Blume–Emery–Griffiths model on the fluorite lattice, with J₁, J₂, K₁ and D

The infinite fluorite lattice has sites (0,0,0) of type A and (1,1,−1), (1,1,1) of type B, repeated with periods (2,2,0), (2,0,2) and (0,2,2), with metric R² = x² + y² + z². Each site has a spin S = 0 or ±1, and H = Σ J SᵢSⱼ + Σ K Sᵢ²Sⱼ² + Σ D Sᵢ², counting each pair once, with couplings labelled by symmetry class.

class | R² | example | pairs per site
1 | 3 | (0,0,0) to (1,1,1), A–B | 8/3
2 | 4 | (−1,1,1) to (1,1,1), B–B | 2

Bound the ground-state energy per site, E₀, for (J₁, J₂, K₁, D) = (3, 2, 2, 1), (−4, −2, −2, 1) and (3, −2, 3, 4).

With spatial averages Q = ⟨S²⟩, C = ⟨SᵢSⱼ⟩ and X = ⟨Sᵢ²Sⱼ²⟩, the energy per site is E = (8/3)J₁C₁ + 2J₂C₂ + (8/3)K₁X₁ + (1/3)DQ_A + (2/3)DQ_B. An inequality that holds in every state of a small cluster can be averaged over all the cluster's symmetry images. That makes it a linear constraint on these moments in any configuration, periodic or not. Below, a, b, c, … are the values on a cluster's sites, in order, and brackets give the classes of their pairs. Each step adds a constraint that the last optimum violates, and minimizes E again. The steps were picked from a wider search, with the final certificate known.

For (3, 2, 2, 1), E = (1/3)Q_A + (2/3)Q_B + 8C₁ + 4C₂ + (16/3)X₁. Term by term, E ≥ −12 at the moments (Q_A, Q_B, C₁, C₂, X₁) = (0, 0, −1, −1, 0).
On the pair a (0,0,0), b (1,1,1) [types AB; in class 1], ab + a²b² ≥ 0 in all 3² states, so L₁ = C₁ + X₁ ≥ 0. It was −1 at the last optimum; now linear programming gives E ≥ −20/3 at (0, 0, −1, −1, 1).
On the sites of L₁, b² − a²b² ≥ 0 in all 3² states, so L₂ = Q_B − X₁ ≥ 0. It was −1; now E ≥ −6 at (0, 1, −1, −1, 1).
On the sites of L₁, a² − a²b² ≥ 0 in all 3² states, so L₃ = Q_A − X₁ ≥ 0. It was −1; now E ≥ −17/3 at (1, 1, −1, −1, 1).
On the triangle a (0,0,0), b (−1,1,1), c (1,1,1) [types ABB; ab, ac in class 1; bc in 2], b² + c² + ab + ac + 2bc ≥ 0 in all 3³ states, so L₄ = Q_B + C₁ + C₂ ≥ 0. It was −1; now E ≥ −10/3 at (0, 1, 0, −1, 0).
The certificate is E + 10/3 = 4L₁ + 4L₄ + (1/3)Q_A + (10/3)(1 − Q_B) + (4/3)X₁, in which no term is negative. From above, a search of periodic cells suggests S = −1 where x + y + z ≡ 1 mod 4; S = +1 for 3; otherwise S = 0 (3-site cell). Per cell SᵢSⱼ sums to 0 over 8 and −6 over 6 pairs, which matches the optimum, so E₀ = −10/3.
Relative to the ordering energy (a uniformly random configuration’s energy minus this one’s), 82/27 + 10/3 = 172/27, the gap went 136%, 52%, 42%, 37%, 0, and dropping one constraint reopens it to 63% (L₁) or 37% (L₄). For general couplings the multipliers are (8J₁ − 6J₂)/3 on L₁, 2J₂ on L₄, D/3 on Q_A, (6J₂ − 2D)/3 on (1 − Q_B) and (6J₂ + 8K₁ − 8J₁)/3 on X₁. Varying J₂ alone, the proof holds for 4/3 ≤ J₂ ≤ 4.

For (−4, −2, −2, 1), E = (1/3)Q_A + (2/3)Q_B − (32/3)C₁ − 4C₂ − (16/3)X₁. With L₁ to L₄, E ≥ −19 at (1, 1, 1, 1, 1).
The certificate is E + 19 = (2/3)L₂ + (1/3)L₃ + (32/3)(1 − C₁) + 4(1 − C₂) + (13/3)(1 − X₁). Take S = −1 everywhere. Per cell SᵢSⱼ sums to 8 over 8 and 6 over 6 pairs, which matches the optimum, so E₀ = −19.
Relative to the ordering energy, −46/27 + 19 = 467/27, dropping one constraint reopens the gap to 3.9% (L₂) or 1.9% (L₃). As Q_B = 1 + L₂ − (1 − X₁), and Q_B ≤ 1 always, any configuration within ε of E₀ has 1 − (3/13)ε ≤ Q_B ≤ 1.

For (3, −2, 3, 4), E = (4/3)Q_A + (8/3)Q_B + 8C₁ − 4C₂ + 8X₁. With L₁ to L₄, E ≥ −4 at (0, 0, 0, 1, 0).
On (−1,1,1), (1,1,1) [types BB; in class 2], the integer N = b−a has ⟨N⟩ = 0 and ⟨N²⟩ = 2Q_B − 2C₂, so N(N−1) ≥ 0 gives L₅ = Q_B − C₂ ≥ 0. It was −1; now E ≥ −4/3 at (0, 1, 0, 1, 0).
The certificate is E + 4/3 = 8L₁ + (8/3)L₅ + (4/3)Q_A + (4/3)(1 − C₂). Take S = 0 on type A and S = −1 on type B. Per cell SᵢSⱼ sums to 0 over 8 and 6 over 6 pairs, which matches the optimum, so E₀ = −4/3.
Relative to the ordering energy, 56/9 + 4/3 = 68/9, the gap went 35%, 0, and dropping one constraint reopens it to 106% (L₁) or 35% (L₅). For general couplings the multipliers are 8J₁/3 on L₁, (8J₁ − 8K₁)/3 on L₃, 2D/3 on L₅, (8K₁ + D − 8J₁)/3 on Q_A and (−6J₂ − 2D)/3 on (1 − C₂). Varying K₁ alone, the proof holds for 5/2 ≤ K₁ ≤ 3. Below 5/2 the structure is beaten by S = −1 on type A and S = +1 on type B, with moments (1, 1, −1, 1, 1).

The searches whose results were kept took 0.2 s.